Two-dimensional LiH³⁺ at a bond length of 0.4 in a trap: finding a lower bound with a short, complete proof

An electron moves in the xz plane around two fixed nuclei on the z axis: A, of charge 3, at z = −0.2, and B, of charge 1, at z = 0.2. Its distances are a from A, b from B and r from the origin. A harmonic trap of frequency 20 is centred on the origin. E is the ground-state energy. In atomic units, without the constant Coulomb energy between A and B,
  H = −∇²/2 + V, with V = −3/a − 1/b + 200r².
A large variational calculation gives E ≈ −9.5569 (computed). The task is to prove a lower bound without a basis set.

Use the elliptic coordinates λ = 5(a + b)/2 and μ = 5(a − b)/2, and let p = λ² − μ², so that λ ≥ 1, −1 ≤ μ ≤ 1 and V = 8(−1 + λ² + μ²) − 20λ/p + 10μ/p. The lowest state is unique and has no nodes, so it is a function of λ and μ. With Δ = ∇²,
  |∇λ|² = 25(λ² − 1)/p, |∇μ|² = 25(1 − μ²)/p, ∇λ·∇μ = 0, Δλ = 25λ/p, Δμ = −25μ/p.

The local energy of φ = exp(−S) is
  W = Hφ/φ = V + ΔS/2 − |∇S|²/2.
For any state ψ of this form, integration by parts gives ⟨ψ|H − W|ψ⟩ = ∫|∇ψ − ψ∇φ/φ|²/2 ≥ 0, so E ≥ inf W (Barta's inequality). Here S must be finite inside the region. It may have cusps, but no kink across a line, which would add a delta function to W. To be checked by hand, the proof must be short, so allow at most 20 terms in the numerator of W minus a constant, as one fraction in λ and μ. Limits are for ε → 0⁺. Proved bounds are rounded outwards.

A beam search adds simple terms to S one at a time, within that limit, with constants sized from the variational calculation. At each step it keeps up to three forms of S, judged by their gap to the computed E and the length of the numerator, and in all it tries about 110. The steps below retrace the start of the winning form, and show in hindsight that all but the last fall short of the final bound. Each new term is compared with others that are picked afterwards, from those that do clearly worse, or from the best few of those that are too long for the search.

Start with S = αλ + βμ, for which
  W = −25α²(λ² − 1)/(2p) − 25β²(1 − μ²)/(2p) + 8(−1 + λ² + μ²) + 5(5α − 8)λ/(2p) + 5(4 − 5β)μ/(2p).
A search over simple configurations finds a few that bound inf W from above.
  At λ = 1.2, μ = −1 (on the axis, 0.040 from A), W is W₁ = −25α²/2 + 375α/11 + 625β/22 − 18082/275.
  At λ = 1.2, μ = 1 (on the axis, 0.040 from B), W is W₂ = −25α²/2 + 375α/11 − 625β/22 − 5582/275.
So inf W ≤ W₁/2 + W₂/2 = −25α²/2 + 375α/11 − 11832/275, which is concave. Whatever the coefficients, that is at most −19.

Some candidates for a term γf, with all the coefficients optimized (computed):
  f | terms in the numerator | best γ | inf W
  1/(2 + μ) | 24 | −0.45 | −15.4
  λ² | 8 | 0.26 | −14.9
  μ/λ² | 16 | no gain (meaning under about 1% of what is left to gain)
  μ⁴/λ | 16 | −0.070 | −15.0
Another candidate within the limit, ln(2 − μ²), does better at this step. But the winning form has f = λ², for which Δf = 50(2λ² − 1)/p, so that S = αλ + βμ + γλ² and
  W = 25γ(λ² − 1)/p − 25β²(1 − μ²)/(2p) + 8(−1 + λ² + μ²) + 5(5α − 8)λ/(2p) + 5(4 − 5β)μ/(2p) + 25γλ²/p − 25(α + 2γλ)²(λ² − 1)/(2p).
A search over simple configurations finds a few that bound inf W from above.
  At λ = 1 + ε, μ = 1 (at B), εW tends to C₁ = 25α/4 − 25β/4 + 25γ/2 − 5, which must not be negative.
  At λ = 1, μ = ε − 1 (at A), εW tends to C₂ = 25α/4 + 25β/4 + 25γ/2 − 15, which must not be negative.
  At λ = 1.4, μ = 1 (on the axis, 0.080 from B), W is W₁ = −25α²/2 − 70αγ − 98γ² + 875α/48 − 625β/48 + 1825γ/24 − 307/100.
So inf W ≤ W₁ + 35C₁/24 + 85C₂/24 = −25α²/2 − 70αγ − 98γ² + 2375α/48 + 3325γ/24 − 9523/150, which is concave. Whatever the coefficients, that is at most −14.5.

Some candidates for a term δf, with all the coefficients optimized (computed):
  f | terms in the numerator | best δ | inf W
  μ⁴ | 12 | −0.033 | −9.9
  ln(1 + λ² − μ²) | 30 | 0.058 | −10.9
  μ²/λ | 17 | −0.049 | −11.1
  λμ⁴ | 17 | −0.036 | −10.5
The winning form has f = μ⁴, for which Δf = 100(3μ² − 4μ⁴)/p, so that S = αλ + βμ + γλ² + δμ⁴ and
  W = 25γ(λ² − 1)/p + 8(−1 + λ² + μ²) + 5(5α − 8)λ/(2p) + 5(4 − 5β)μ/(2p) + 25γλ²/p + 150δμ²(1 − μ²)/p − 50δμ⁴/p − 25(α + 2γλ)²(λ² − 1)/(2p) − 25(1 − μ²)(β + 4δμ³)²/(2p).

Some candidates for a term ηf, with all the coefficients optimized (computed):
  f | terms in the numerator | best η | inf W
  ln(1.3 + μ) | 23 | −0.011 | −9.80
  1/λ² | 17 | −0.015 | −9.79
  μ⁵ | 15 | −0.0086 | −9.77
  μ⁶ | 15 | 0.0052 | −9.85
  λ/(1 + λ) | 36 | 0.54 | −9.75
The winning form has f = μ⁵, for which Δf = 125(4μ³ − 5μ⁵)/p, so that S = αλ + βμ + γλ² + δμ⁴ + ημ⁵.
The winning form has one more term, 1/λ², which raises inf W to about −9.66 (computed). But no short proof is found beyond this step, so stop here.
This step's optimum has α ≈ 0.897, β ≈ 0.807, γ ≈ 0.287, δ ≈ −0.0416 and η ≈ −0.00864. To leave room to round the coefficients, aim for E ≥ −9.8. No short proof of that is found, so settle for E ≥ −9.83.

Round the coefficients to fractions one at a time, optimizing the rest again. Repeat with larger denominators, and keep the shortest proof found. With S = 0.898λ + 0.808μ + 0.286λ² − 0.041μ⁴ − 0.008μ⁵,
  p(V + 9.83) = −20λ + 1.83λ² + 8λ⁴ + 10μ − 1.83μ² − 8μ⁴
  pΔS/2 = −7.15 + 11.225λ + 14.3λ² − 10.1μ − 6.15μ² − 2μ³ + 8.2μ⁴ + 2.5μ⁵
  p|∇S|²/2 = 12.5(0.898 + 0.572λ)²(λ² − 1) + 12.5(1 − μ²)(0.808 − 0.164μ³ − 0.04μ⁴)²
The variables separate, as p(W + 9.83) = F + G with
  F = 2.93005 + 4.0664λ + 10.13975λ² − 12.8414λ³ + 3.9102λ⁴
  G = −0.1μ − 7.98μ² − 2μ³ + 0.2μ⁴ + 2.5μ⁵ − 12.5(1 − μ²)(0.808 − 0.164μ³ − 0.04μ⁴)²
Numerically, F is lowest near λ = 1.00, at 8.205, and G near μ = −0.85, at −8.191. As p > 0, it is enough to prove F ≥ 8.2 and G ≥ −8.2.
Clearing the denominators of F,
  N = 20000(F − 8.2) = −105399 + 81328λ + 202795λ² − 256828λ³ + 78204λ⁴
Put λ = 1 + w, with w ≥ 0. Then
  N = 100 + 29250w − 98465w² + 55988w³ + 78204w⁴
Rounding each coefficient down gives N ≥ 100Q, where
  Q = 1 + 290w − 990w² + 550w³ + 780w⁴
    Its terms come closest to cancelling near w = 0.48, so try simple squares, including some that are small there, and choose among them by linear programming:
    = 10w(1 − 2w)²(29 + 16w) + 1 + 10w² + 30w³ + 140w⁴
Clearing the denominators of G,
  M = 5000(8.2 + G) = 196 − 500μ + 904μ² + 6564μ³ + 5040μ⁴ − 4064μ⁵ − 5721μ⁶ − 820μ⁷ + 1581μ⁸ + 820μ⁹ + 100μ¹⁰
Put μ = 2v − 1, with 0 ≤ v ≤ 1. Then
  M = 100 − 1556v + 10980v² − 1376v³ − 54480v⁴ + 84032v⁵ − 229952v⁶ + 518656v⁷ − 332544v⁸ − 92160v⁹ + 102400v¹⁰
Rounding each coefficient down gives M ≥ 20R, where
  R = 5 − 78v + 545v² − 69v³ − 2725v⁴ + 4200v⁵ − 11500v⁶ + 25900v⁷ − 16650v⁸ − 4610v⁹ + 5100v¹⁰
    = 10v²(1 − 3v²)²(1 − v)²(8 + 10v + 73v²) + 100v³(1 − v³)(3 − 5v)² + 4(1 − v²)(3 − 29v + 40v²)²/9 + (1 − v)⁵(3 + 13v + 33v³ + 18v⁴ + 4587v⁵ + 3v⁶)/3 + 2v²/9 + 4v³/9 + 5v⁴/3 + 353v⁵/9 + 175v⁶/9 + v⁸ + v⁹ + 54v¹⁰ + v¹¹
In the final forms, every term is a product of squares and of factors that are nonnegative in the allowed ranges, so W ≥ −9.83 everywhere, and E ≥ −9.83.